Weighted clusters for the spin-1/2 Heisenberg model on a three-coordinated tetragonal net, J = (−0.5, 1, 1)

Spins 1/2 sit on an infinite three-coordinated tetragonal net. Its 3D cell has eight sites (A1 to A8), and A7(0,0,1) is A7 shifted by (0,0,1) cells. Each cell's twelve bonds form three symmetry classes:
class 1, J₁ = −0.5: A1–A8, A2–A3, A4–A5, A6–A7 (making dimers)
class 2, J₂ = 1: A1–A6, A2–A5, A3–A4, A7–A8 (making dimers)
class 3, J₃ = 1: A1–A2, A3–A7(0,0,1), A4–A8(0,1,1), A5–A6(−1,0,0) (making dimers)
H = Σ J Sᵢ·Sⱼ counts each bond once, with ħ = 1. Bound the ground-state energy per site, e.

Bounds are rounded outwards (lower ones down, upper ones up). Unless stated otherwise, gaps and percentages come from the printed numbers.

Let c₁, c₂, c₃ be the means of ⟨S·S⟩ over each class. Then e = −0.25 c₁ + 0.5 c₂ + 0.5 c₃. Adding angular momenta shows −c₁ ≥ −1/4 on a bond and c₂ + c₃ ≥ −1 on a two-arm star (A1, A2, A6). Multiplying by 0.25 and 0.5 and summing gives e ≥ −0.5625.

Any state bounds e from above. These repeat a unit along the given cell vectors, perhaps with commuting or disjoint gates on top, so that interval arithmetic can evaluate them on the infinite lattice.
optimized unit | repeated by | e ≤
16 unentangled spins | (1,1,2) (1,0,0) (0,1,0) | −0.3125 + 10⁻⁶
16 spins with 24 commuting gates exp(−iθSᶻSᶻ), one a bond, in local axes | (1,1,2) (1,0,0) (0,1,0) | −0.4401
two 12-site clusters | (2,1,0) (1,0,1) (0,1,1) | −0.4291
one 16-site cluster joined by four 4-site gates | (1,1,2) (1,0,0) (0,1,0) | −0.4599

For Anderson's cluster bound, spread one cell's total couplings, −2 for c₁, 4 for c₂ and 4 for c₃, over the matching terms in a cluster, to make an operator W. Averaged over its symmetry copies, ⟨W⟩ = 8e in the ground state, so e ≥ λ/8 for its lowest eigenvalue λ. The weights can be tuned, and other terms added with weights that cancel over equivalent places, since neither changes that average. These are six of 49 clusters tried with tuned weights, each the best trade-off of bound and simplicity in its size range, except IV, picked as a weaker contrast:
I, a class-1 bond with its four neighbours: A1, A8, A6, A7, A2, A4(0,−1,−1)
II, a class-2 bond with its four neighbours and two further sites: A1, A6, A7, A8, A2, A5(1,0,0), A5, A2(1,0,0)
III, a class-2 bond with its four neighbours and four further sites: A1, A6, A7, A8, A2, A5(1,0,0), A5, A2(1,0,0), A1(1,0,0), A6(−1,0,0)
IV, a square with its four neighbours and four further sites: A1, A6, A7, A8, A2, A3(0,0,−1), A5(1,0,0), A4(0,−1,−1), A3, A2(0,0,−1), A4(1,0,0), A5(0,−1,−1)
V, A1 with its three neighbours and nine further sites: A1, A8, A6, A2, A7, A3, A4(0,−1,−1), A5, A5(1,0,0), A4, A3(0,0,−1), A3(0,−1,−1), A2(1,0,0)
VI, a square with its four neighbours and eight further sites: A1, A6, A7, A8, A2, A3(0,0,−1), A5(1,0,0), A4(0,−1,−1), A3, A2(0,0,−1), A4(1,0,0), A5(0,−1,−1), A5, A2(1,0,0), A4(0,0,−1), A3(0,−1,−1)

The table has certified lower bounds on e, with the number of free weights in brackets. The gap is from a row's best bound to the best trial state's energy, relative to that energy's magnitude, 0.4599.
cluster | sites | bonds by class | equal weights | tuned weights | added pair terms | added four-site terms | gap | seconds
I | 6 | 2+2+2 | −0.5287 | −0.5197 (1) | none free | none free | 13% | <0.1
II | 8 | 2+4+2 | −0.5398 | −0.5002 (2) | −0.4990 (3) | none free | 8.5% | 0.2
III | 10 | 2+4+4 | −0.5404 | −0.4935 (3) | −0.4929 (7) | −0.4927 (25) | 7.1% | 0.5
IV | 12 | 6+2+4 | −0.5250 | −0.5157 (1) | −0.5135 (2) | none free | 12% | 0.5
V | 13 | 4+6+4 | −0.5301 | −0.4903 (11) | −0.4868 (46) | not run | 5.8% | 10
VI | 16 | 6+6+4 | −0.5031 | −0.4874 (2) | −0.4856 (6) | not run | 5.6% | 20
On VI, tuned weights close 36% of the gap from −0.5031 and added pair terms 4.2%. The 10 sites of III beat the 12 of IV by 0.0208.

Number the sites of V from 1 to 13. Each row's terms share its weight evenly.
for | terms | equal weight | mean in a ground state of that W | tuned weight
c₁ | 1–2 | −0.5 | 0.130 | −1.12
c₁ | 3–5 | −0.5 | 0.110 | −0.69
c₁ | 4–6 | −0.5 | 0.145 | −0.17
c₁ | 8–10 | −0.5 | 0.169 | −0.02
c₂ | 1–3 | 2/3 | −0.398 | 1.77
c₂ | 2–5 | 2/3 | −0.217 | 1.02
c₂ | 4–8 | 2/3 | −0.506 | 0.53
c₂ | 6–10 | 2/3 | −0.689 | 0.02
c₂ | 7–12 | 2/3 | −0.420 | 0.36
c₂ | 9–13 | 2/3 | −0.527 | 0.3
c₃ | 1–4 | 1 | −0.445 | 1.46
c₃ | 2–7 | 1 | −0.544 | 0.93
c₃ | 3–9 | 1 | −0.457 | 1.14
c₃ | 5–11 | 1 | −0.679 | 0.47
Equal weights let c₂ be −0.689 on 6–10 but −0.217 on the equivalent 2–5. Tuning gives these two terms the weights 0.020 and 1.0, and both means become −0.449 in a mixture of the tuned W's lowest states. For total Sᶻ = 1/2, 3/2, 5/2, 7/2, 9/2, W's lowest levels are −3.9222, −3.8871, −3.7608, −3.3182, −2.4584, and no other sector goes below the least of them. With these rounded weights, interval Cholesky factorization proves W ≥ −3.9222, so e ≥ −0.4903.

That optimum still tells apart operators that the lattice makes equivalent. Added terms equalize the sets (a), (b) and (c) in turn, each the best of up to four tried, using seven of the 35 further free weights.
set | added terms | mean just before its turn | weight
(a) | S·S on 1–5 | −0.169 | 0
(a) | S·S on 2–3 | −0.165 | 0.03
(a) | S·S on 4–10 | −0.104 | 0.13
(a) | S·S on 6–8 | −0.278 | −0.16
(b) | S·S on 2–13 | −0.159 | −0.1
(b) | S·S on 3–10 | −0.099 | 0.12
(b) | S·S on 3–12 | −0.118 | 0.07
(b) | S·S on 5–8 | −0.159 | −0.09
(c) | S·S on 2–10 | 0.130 | −0.1
(c) | S·S on 5–6 | 0.181 | 0.1
The 14 earlier weights are now −0.93, −0.63, −0.54, 0.1, 2.1, 0.61, 0.75, −0.01, 0.23, 0.32, 1.86, 0.57, 1.3, 0.27. With this rounding, W ≥ −3.8994, so e ≥ −0.4875, a gain of 0.0028. With unrounded weights, the three steps bring 59.6%, 24.6% and 15.8% of the gain. The table's −0.4868 comes from a separate certificate, with all 46 free weights tuned to seven decimals.

The best lower bound is the table's entry for VI with added pair terms, whose certificate isn't printed. So −0.4856 ≤ e ≤ −0.4599, which is 0.1474 to 0.1731 below the unentangled state's −0.3125. Quantum Monte Carlo on 1728 sites at temperature 1/40 gives an uncertified −0.4652 ± 0.0001, 79% of the way from the lower bound to the upper.
uncertified mean | optimum of cluster VI | best trial state | difference × coefficient in e
c₁ | 0.1339 | 0.1323 | 0.0004
c₂ | −0.4595 | −0.4490 | 0.0053
c₃ | −0.4446 | −0.4047 | 0.0200
The last column adds up to 0.0257, which is cluster VI's gap.

Retuning cluster V, without added terms, at other values of J₃ gives these bounds, beside its uncertified means:
J₃ | e ≥ | c₁ | c₂ | c₃
0.25 | −0.3971 | 0.13 | −0.71 | −0.07
0.5 | −0.4115 | 0.14 | −0.67 | −0.17
0.75 | −0.4417 | 0.15 | −0.57 | −0.32
1.25 | −0.5542 | 0.14 | −0.34 | −0.56
1.5 | −0.6286 | 0.12 | −0.26 | −0.63
2 | −0.7946 | 0.09 | −0.16 | −0.69
Used as a trial state at another J₃, the original ground state has energy e + (0.5 c₃)(J₃ − 1), which can't be below that row's bound. Since e ≤ −0.4599, J₃ = 2 gives c₃ ≥ (−0.7946 + 0.4599)/0.5 ≥ −0.670 and J₃ = 0.5 gives c₃ ≤ (−0.4115 + 0.4599)/(−0.25) ≤ −0.193.